Exactly solvable pieces for the SU(4) Heisenberg model on the ruby lattice, J = (1/2, 1)

SU(4) spins, each with four colours, sit on the infinite ruby lattice (3.4.6.4). Its 2D cell has six sites (A1 to A6), and A4(0,1) is A4 shifted by (0,1) cells. Each cell's twelve bonds form two symmetry classes:
class 1, J₁ = 1/2: A1–A3, A1–A6, A2–A4, A2–A5, A3–A6, A4–A5 (making triangles)
class 2, J₂ = 1: A1–A2, A1–A4(0,1), A2–A3(−1,0), A3–A5(0,1), A4–A6(−1,0), A5–A6 (making hexagons)
H = Σ J Pᵢⱼ counts each bond once, and Pᵢⱼ swaps two sites' colours. Bound the ground-state energy per site, e.

Decimal bounds are rounded outwards (lower ones down, upper ones up). Gaps and percentages come from the printed numbers.

Let pₖ be the mean of ⟨P⟩ over class k. The classes have 1 and 1 bonds per site, so e = (1/2)p₁ + p₂. An operator inequality on a small piece, averaged over its symmetry copies, constrains p₁ and p₂ in any state. Minimizing e under such constraints gives a lower bound. A piece's sites are numbered as listed. The sum C of all swaps within a set equals Σ (column − row) over the boxes of its Young diagram, which has at most four rows, and subsets' diagrams combine by the Littlewood–Richardson rule. Diagrams are given by row lengths, in the order of the C terms.

Single bonds allow −1 ≤ p₁, p₂ ≤ 1, so e ≥ −3/2, with the optimum p = (−1, −1).

Stars.
(a) On the four-arm star {A1, A2, A3, A6, A4(0,1)}, P₁₂+P₁₃+P₁₄+P₁₅ = C(1…5) − C(2…5) has minimum −3, at [2,1³] [2,1,1] (C = −5, −2), and next −2, for example at [2,2,1] [2,2] (C = −2, 0). Its bonds 1–3, 1–4 (class 1) and 1–2, 1–5 (class 2) give 2p₁ + 2p₂ ≥ −3, which the last optimum's −4 violates.
By p₂ ≥ −1 and (a), e = (1/2)p₂ + (1/4)(2p₁ + 2p₂) ≥ −1/2 − 3/4 = −5/4, now at p = (−1/2, −1).

Simplices gain nothing, as p = (−1/2, −1) still satisfies the one inequality kept for these pieces: 3p₁ ≥ −3, from equal weights on the triangle {A1, A3, A6}.

Complete multipartite pieces gain nothing, as p = (−1/2, −1) still satisfies the one inequality kept for these pieces: 2p₁ + 2p₂ ≥ −4, from equal weights on the square {A1, A5, A2, A6} (opposite corners first).

Pieces with weighted inner bonds gain nothing, as p = (−1/2, −1) still satisfies all 5 inequalities kept for these pieces, which aren't listed here.

Trial states give upper bounds.
A group of n sites, antisymmetrized in n colours, has P = −1 inside. Between groups of n and m sites with s colours in common, ⟨P⟩ = s/(nm).
Colour {A1, A2, A4(0,1)} with 1,2,3 and {A3, A5(0,1), A6(0,1)} with 1,2,4, and repeat in every cell. Then p₁ = (4 × 2/9 + 2 × 1/3)/6 = 7/27 and p₂ = (4 × (−1) + 2 × 2/9)/6 = −16/27, so e ≤ −25/54 < −0.4629.
Colour {A1, A2, A3(−1,0), A4(0,1)} with 1,2,3,4, {A4, A1(0,−1), A5(−1,0), A6(−1,0)} with 1,2,3,4 and {A2(0,1), A3(−1,1), A5(−1,1), A6(−1,1)} with 1,2,3,4, and repeat by (1,0) and (1,−2). Then p₁ = (−1 + 11 × 1/4)/12 = 7/48 and p₂ = (8 × (−1) + 4 × 1/4)/12 = −7/12, so e ≤ −49/96 < −0.5104.
Random colours have e = 3/8, and the second state gains 85/96 on that.

Each row keeps the pieces above it, except in the last column. Gaps run from the exact fractions above to the −49/96 of the second state, relative to that gain.
pieces added | inequalities kept for these pieces (the strongest for each left side) | e ≥ | gap | e ≥ from these and single bonds
single bonds | 4 | −1.5000 | 112% | −1.5000
stars | 5 | −1.2500 | 84% | −1.2500
simplices | 1 | −1.2500 | 84% | −1.5000
complete multipartite pieces | 1 | −1.2500 | 84% | −1.5000
pieces with weighted inner bonds | 5 | −1.2500 | 84% | −1.5000
Of the inequalities kept in all rows together, nine aren't printed above, as no bound in the table needs them.

So −1.2500 ≤ e ≤ −0.5104. The second state leaves slack 5/12 in p₂ ≥ −1 and 17/8 in (a). Multiplied by 1/2 and 1/4, that is 28% and 72% of the gap of 71/96. With e ≤ −49/96, single bonds and the lettered inequalities force p₁ ≤ 0.980; p₂ ≤ −0.010. Separable pairs have p₂ ≥ 0, so there are entangled bonds in class 2.

Varying J₁ alone needs no new inequality. The bound is then a broken line:
J₁ | optimal p | e ≥
0 to 1 | (−1/2, −1) | −1 − (1/2)J₁
1 to 2 | (−1, −1/2) | −1/2 − J₁